One electron on the bare nuclei of C₄H₆O₂ (SMILES C=CCC(=O)O)

The 12 nuclei of C₄H₆O₂ are fixed by this idealized Z-matrix, in bohr and degrees:
C1
C2 C1 2.55
C3 C2 2.85 C1 124
C4 C3 2.85 C2 112 C1 125
O5 C4 2.3 C3 128 C2 10
O6 C4 2.55 C3 112 C2 −170
H7 C1 2.05 C2 121 C3 180
H8 C1 2.05 C2 122 C3 0
H9 C2 2.05 C1 119 H7 0
H10 C3 2.05 C2 109 C1 −120
H11 C3 2.05 C2 111 C1 0
H12 O6 1.85 C4 104 C3 180
One nonrelativistic electron in ℝ³ has H = −½Δ − Σ Zᵢ/rᵢ in atomic units. We enclose the deepest levels of this ion, C₄H₆O₂⁴⁵⁺.

Bounds are rounded outwards (lower ones down, upper ones up). Percentages come from the printed numbers.

Near a nucleus Z, the other 11 attract by Φ + U₁ + U₂ + …, where the multipole Uₗ has the angular mean square (Mₗrˡ)²/(2l+1), so M₁ is the field. Its 1s level should be near e = −Z²/2 − Φ. Distances are shown rounded, but all sums use them unrounded.
C1: Φ = 6/2.55 + 6/4.77 + 6/6.81 + 8/7.49 + 8/8.86 + 2×1/2.05 + 1/3.97 + 1/6.06 + 1/5.01 + 1/10.1 ≈ 8.153, so e ≈ −26.153. The fields, 0.92 from C2, 0.26 from C3, 0.24 from H7, 0.24 from H8 and 7 more, combine to M₁ = 1.37; M₂ = 0.456 and M₃ = 0.212.
C2: Φ = 6/2.55 + 6/2.85 + 6/4.73 + 8/5.41 + 8/6.97 + 1/4.01 + 1/4.03 + 1/2.05 + 1/4.02 + 1/4.06 + 1/8.21 ≈ 9.956, so e ≈ −27.956. The fields, 0.92 from C1, 0.74 from C3, 0.27 from O5, 0.27 from C4 and 7 more, combine to M₁ = 0.863; M₂ = 0.509 and M₃ = 0.239.
C3: Φ = 6/4.77 + 2×6/2.85 + 8/4.64 + 8/4.48 + 1/6.63 + 1/5.27 + 1/4.20 + 2×1/2.05 + 1/6.02 ≈ 10.701, so e ≈ −28.701. The fields, 0.74 from C2, 0.74 from C4, 0.40 from O6, 0.37 from O5 and 7 more, combine to M₁ = 1.07; M₂ = 0.319 and M₃ = 0.238.
C4: Φ = 6/6.81 + 6/4.73 + 6/2.85 + 8/2.3 + 8/2.55 + 1/8.47 + 1/7.44 + 1/5.32 + 1/3.90 + 1/4.07 + 1/3.49 ≈ 12.100, so e ≈ −30.100. The fields, 1.5 from O5, 1.2 from O6, 0.74 from C3, 0.27 from C2 and 7 more, combine to M₁ = 0.326; M₂ = 0.797 and M₃ = 0.456.
O5: Φ = 6/7.49 + 6/5.41 + 6/4.64 + 6/2.3 + 8/4.20 + 1/8.74 + 1/8.49 + 1/5.30 + 1/5.68 + 1/6.08 + 1/4.15 ≈ 8.720, so e ≈ −40.720. The fields, 1.1 from C4, 0.45 from O6, 0.28 from C3, 0.20 from C2 and 7 more, combine to M₁ = 2.02; M₂ = 0.596 and M₃ = 0.222.
O6: Φ = 6/8.86 + 6/6.97 + 6/4.48 + 6/2.55 + 8/4.20 + 1/10.7 + 1/9.05 + 1/7.78 + 1/5.03 + 1/4.85 + 1/1.85 ≈ 8.412, so e ≈ −40.412. The fields, 0.92 from C4, 0.45 from O5, 0.30 from C3, 0.29 from H12 and 7 more, combine to M₁ = 1.76; M₂ = 0.465 and M₃ = 0.195.

Cutting space into disjoint balls and their exterior, with Neumann conditions, lowers every level. For a nucleus alone in a ball of radius d, the slopes of hydrogen's regular s and p solutions at Zd give floors, in units of Z²: O (d = 0.9) has its first two levels above −0.501×64 and −0.167×64; C (d = 0.8) has its first two levels above −0.509×36 and −0.193×36; H (d = 0.6) has no level under −2.557. In C4's ball the others attract by at most Σ Z/(distance − 0.8) ≈ 6/6.01 + 6/3.93 + 6/2.05 + 8/1.5 + 8/1.75 + 1/7.67 + 1/6.64 + 1/4.52 + 1/3.10 + 1/3.27 + 1/2.69, which rounds up to 16.9. The exterior's potential is harmonic, so it is lowest on some ball's surface. For each ball, here are that attraction, the floors under its first two levels, and the floor under the potential on its surface.
ball | others | first | second | surface
C1 | 10.6 | −29.0 | −17.6 | −18.1
C2 | 13.1 | −31.5 | −20.1 | −20.6
C3 | 14.2 | −32.6 | −21.2 | −21.7
C4 | 16.9 | −35.3 | −23.9 | −24.4
O5 | 11.8 | −43.9 | −22.5 | −20.7
O6 | 11.4 | −43.5 | −22.1 | −20.3
H12 (the worst H) | 13.9 | −16.5 | – | −15.6
So at most 6 levels lie under ρ = −24.4, set by C4's surface, and the ground energy is at least −43.9, against −1058 for the united atom.

With that count, Temple's lower bound lies about σ²/(−24.4 − e) under the energy of a trial function with variance σ². A plain 1s has σ² ≈ M₁²/Z² + 9M₂²/2Z⁴ + 45M₃²/Z⁶. The factor 1 + Σ Uₗ(1/(lZ²) + r/((l+1)Z)), over l ≤ L, cancels those multipoles and gains about 9M₁²/4Z⁴ + 15M₂²/2Z⁶ + 525M₃²/8Z⁸.
C1: σ² ≈ 1.37²/36 + 0.456²/288 + 0.212²/1037 ≈ 0.053, and with every remainder bounded it is at most 0.054, costing 0.054/1.75 = 0.031. Polarizing gains 0.0033 + 3.3×10⁻⁵ + 1.8×10⁻⁶, and leaves σ² ≤ 0.0013, 0.00018, 0.00012 for L = 1, 2, 3.
C2: σ² ≈ 0.863²/36 + 0.509²/288 + 0.239²/1037 ≈ 0.022, and with every remainder bounded it is at most 0.022, costing 0.022/3.56 = 0.0062. Polarizing gains 0.0013 + 4.2×10⁻⁵ + 2.2×10⁻⁶, and leaves σ² ≤ 0.0011, 9.4×10⁻⁵, 2.5×10⁻⁵ for L = 1, 2, 3.
C3: σ² ≈ 1.07²/36 + 0.319²/288 + 0.238²/1037 ≈ 0.032, and with every remainder bounded it is at most 0.033, costing 0.033/4.30 = 0.0077. Polarizing gains 0.0020 + 1.6×10⁻⁵ + 2.2×10⁻⁶, and leaves σ² ≤ 0.00050, 0.00012, 4.5×10⁻⁵ for L = 1, 2, 3.
C4: σ² ≈ 0.326²/36 + 0.797²/288 + 0.456²/1037 ≈ 0.0054, and with every remainder bounded it is at most 0.0056, costing 0.0056/5.70 = 0.00098. Polarizing gains 0.00018 + 0.00010 + 8.1×10⁻⁶, and leaves σ² ≤ 0.0026, 0.00028, 3.3×10⁻⁵ for L = 1, 2, 3.
O5: σ² ≈ 2.02²/64 + 0.596²/910 + 0.222²/5825 ≈ 0.064, and with every remainder bounded it is at most 0.065, costing 0.065/16.3 = 0.0040. Polarizing gains 0.0022 + 1.0×10⁻⁵ + 1.9×10⁻⁷, and leaves σ² ≤ 0.00060, 5.4×10⁻⁵, 4.1×10⁻⁵ for L = 1, 2, 3.
O6: σ² ≈ 1.76²/64 + 0.465²/910 + 0.195²/5825 ≈ 0.049, and with every remainder bounded it is at most 0.049, costing 0.049/16.0 = 0.0031. Polarizing gains 0.0017 + 6.2×10⁻⁶ + 1.5×10⁻⁷, and leaves σ² ≤ 0.00036, 3.3×10⁻⁵, 2.4×10⁻⁵ for L = 1, 2, 3.

Lehmann's method treats the 6 functions together: if (H−λ)(H−ρ) is negative on the span of m of them, m levels lie between λ and ρ. Terms between sites are bounded by Cauchy–Schwarz. This and Ritz's upper bounds take 0.8 s of interval arithmetic. The table has each level's enclosure without polarization, its widths before rounding as L grows, and the best enclosure.
level | near | L=0 | widths at L=1, 2, 3 | best | width/Φ
1 | O5 | [−40.7237, −40.7197] | 4×10⁻⁵, 3×10⁻⁶, 2×10⁻⁶ | [−40.722009, −40.722006] | 3×10⁻⁵%
2 | O6 | [−40.4150, −40.4118] | 2×10⁻⁵, 2×10⁻⁶, 1×10⁻⁶ | [−40.413601, −40.413598] | 4×10⁻⁵%
3 | C4 | [−30.10095, −30.09996] | 0.0005, 5×10⁻⁵, 7×10⁻⁶ | [−30.100271, −30.100263] | 7×10⁻⁵%
4 | C3 | [−28.7082, −28.7006] | 0.0001, 3×10⁻⁵, 1×10⁻⁵ | [−28.70264, −28.70262] | 0.0002%
5 | C2 | [−27.9620, −27.9557] | 0.0003, 3×10⁻⁵, 7×10⁻⁶ | [−27.957072, −27.957064] | 8×10⁻⁵%
6 | C1 | [−26.184, −26.153] | 0.0007, 0.0001, 6×10⁻⁵ | [−26.15664, −26.15657] | 0.0009%

The O levels spread over at least 0.308, from O5 up to O6. The C levels spread over at least 3.94, from C4 up to C1. To more digits C1's e is in [−26.1532691, −26.1532690], so level 6 lies between 0.00330 and 0.00338 below it. The balls' −43.9 was 7.8% too low.